A local energy with a node for a cosh-type well on the line

(a) A particle on the line has H = −d²/dx² + V with V = cosh⁴x (ħ²/2m = 1). E₀ < E₁ < … are its levels among even states. Bound the excited level E₁.
(b) As in (a), with V = 9 cosh⁴x.

Bounds are rounded outwards (lower ones down, upper ones up). Gaps and percentages come from the rounded numbers as printed.

(a) Put y = sech²x ∈ (0, 1], so that y′ = −2y tanh x, tanh²x = 1 − y and V = 1/y².

Let ξ = P exp(−∫W dx) have one node in x > 0. States that vanish at ξ's node form a subspace of codimension one, on which Barta's argument works on each side, so E₁ ≥ inf U with U = Hξ/ξ = V + W′ − W² + (2WP′ − P″)/P. W is chosen to cancel the pole, and primes mean d/dx.

Take P = y − 13/16 and W = (91/(96y)) tanh x. Then
  2WP′ − P″ = −91/24 − 5y/24 + 6y² = (14/3 + 6y)(y − 13/16)
  V + W′ − W² = 935/(9216y²) + 25753/(9216y) − 91/96
  U = 935/(9216y²) + 25753/(9216y) + 119/32 + 6y
  y²(U − 12) = 935/9216 + 25753y/9216 − 265y²/32 + 6y³ = 6y(y − 265/384)² + (935/9216 − 4651y/73728) ≥ 0
so E₁ ≥ 12.

Take P = y − 5/6 and W = (35/(36y) + 1/3) tanh x. Then
  2WP′ − P″ = −35/9 − 13y/9 + 22y²/3 = (14/3 + 22y/3)(y − 5/6)
  V + W′ − W² = 71/(1296y²) + 2905/(1296y) − 47/108 + 4y/9
  U = 71/(1296y²) + 2905/(1296y) + 457/108 + 70y/9
  y²(U − 38/3) = 71/1296 + 2905y/1296 − 911y²/108 + 70y³/9 = (70/9)y(y − 911/1680)² + (71/1296 − 5507y/120960) ≥ 0
so E₁ ≥ 38/3 > 12.66.

Upper bound. The eigenvalues of H on any two-dimensional subspace, its Ritz values, lie above E₀ and E₁ in turn. Take φ = sech⁴x and the orthogonal χ = (y − 8/9)φ. Matrix elements are taken as (g, Hh) = ∫(g′h′ + Vgh). Averaging over the normalized φ², ⟨yⁿ⁺¹⟩/⟨yⁿ⟩ = 2(n + 4)/(2n + 9), so ⟨1/y²⟩ = 35/24, ⟨1/y⟩ = 7/6, ⟨y⟩ = 8/9, ⟨y²⟩ = 80/99 and ⟨y³⟩ = 320/429. Then
  (φ, Hφ) = ⟨1/y² + 16 − 16y⟩ = 35/24 + 16 − 128/9 = 233/72
  (φ, Hχ) = ⟨−8/(9y²) + 1/y − 128/9 + 344y/9 − 24y²⟩ = −35/27 + 7/6 − 128/9 + 2752/81 − 640/33 = 409/1782
  (χ, Hχ) = ⟨64/(81y²) − 16/(9y) + 1105/81 − 4480y/81 + 236y²/3 − 36y³⟩ = 280/243 − 56/27 + 1105/81 − 35840/729 + 18880/297 − 3840/143 = 28439/104247
  ‖χ‖² = ⟨64/81 − 16y/9 + y²⟩ = 64/81 − 128/81 + 80/99 = 16/891
The Ritz values solve (E − 233/72)(E − 28439/1872) = 167281/57024, so E₀ ≤ 3833/416 − √((22381/3744)² + 167281/57024) < 3.00 and E₁ ≤ 3833/416 + √((22381/3744)² + 167281/57024) < 15.44.

So 12.66 ≤ E₁ ≤ 15.44, a gap of 26% of the spacing E₁ − E₀ (10.8). Numerically (uncertified) E₁ ≈ 13.766. On the same scale the lower bounds 12.00 and 12.66 miss it by 16% and 10%, and the upper by 16%.

(b) Put y = sech²x ∈ (0, 1], so that y′ = −2y tanh x, tanh²x = 1 − y and V = 9/y².

Take P = y − 11/12 and W = (9/2) tanh x. Then
  2WP′ − P″ = 24y² − 22y = 24y(y − 11/12)
  V + W′ − W² = 9/y² − 81/4 + 99y/4
  U = 9/y² − 81/4 + 195y/4
  y²(U − 32) = 9 − 209y²/4 + 195y³/4 = (195/4)y(y − 7/10)² + 16(y − 3/4)² + 9y/80 ≥ 0
so E₁ ≥ 32.

Take P = y − 11/12 and W = (143/(48y) + 5/4) tanh x. Then
  2WP′ − P″ = −143/12 + 35y/12 + 11y² = (13 + 11y)(y − 11/12)
  V + W′ − W² = 287/(2304y²) + 17017/(2304y) + 93/32 + 45y/16
  U = 287/(2304y²) + 17017/(2304y) + 509/32 + 221y/16
  y²(U − 908/25) = 287/2304 + 17017y/2304 − 16331y²/800 + 221y³/16 = (221/16)y(y − 3/4)² + (61/200)(y − 5/8)² + (25/4608 − 7y/2880) ≥ 0
so E₁ ≥ 908/25 = 36.32.

Upper bound. Take φ = sech⁷x and the orthogonal χ = (y − 14/15)φ. Averaging over the normalized φ², ⟨yⁿ⁺¹⟩/⟨yⁿ⟩ = 2(n + 7)/(2n + 15), so ⟨1/y²⟩ = 143/120, ⟨1/y⟩ = 13/12, ⟨y⟩ = 14/15, ⟨y²⟩ = 224/255 and ⟨y³⟩ = 1344/1615. Then
  (φ, Hφ) = ⟨9/y² + 49 − 49y⟩ = 429/40 + 49 − 686/15 = 1679/120
  (φ, Hχ) = ⟨−42/(5y²) + 9/y − 686/15 + 1631y/15 − 63y²⟩ = −1001/100 + 39/4 − 686/15 + 22834/225 − 4704/85 = 1147/7650
  (χ, Hχ) = ⟨196/(25y²) − 84/(5y) + 11629/225 − 36064y/225 + 993y²/5 − 81y³⟩ = 7007/750 − 91/5 + 11629/225 − 504896/3375 + 74144/425 − 108864/1615 = 35489/128250
  ‖χ‖² = ⟨196/225 − 28y/15 + y²⟩ = 196/225 − 392/225 + 224/255 = 28/3825
The Ritz values solve (E − 1679/120)(E − 603313/15960) = 1315609/428400, so E₀ ≤ 13777/532 − √((190003/15960)² + 1315609/428400) < 13.87 and E₁ ≤ 13777/532 + √((190003/15960)² + 1315609/428400) < 37.93.

So 36.32 ≤ E₁ ≤ 37.93, a gap of 6.9% of the spacing E₁ − E₀ (23.2). Numerically (uncertified) E₁ ≈ 37.023. On the same scale the lower bounds 32.00 and 36.32 miss it by 22% and 3.0%, and the upper by 3.9%.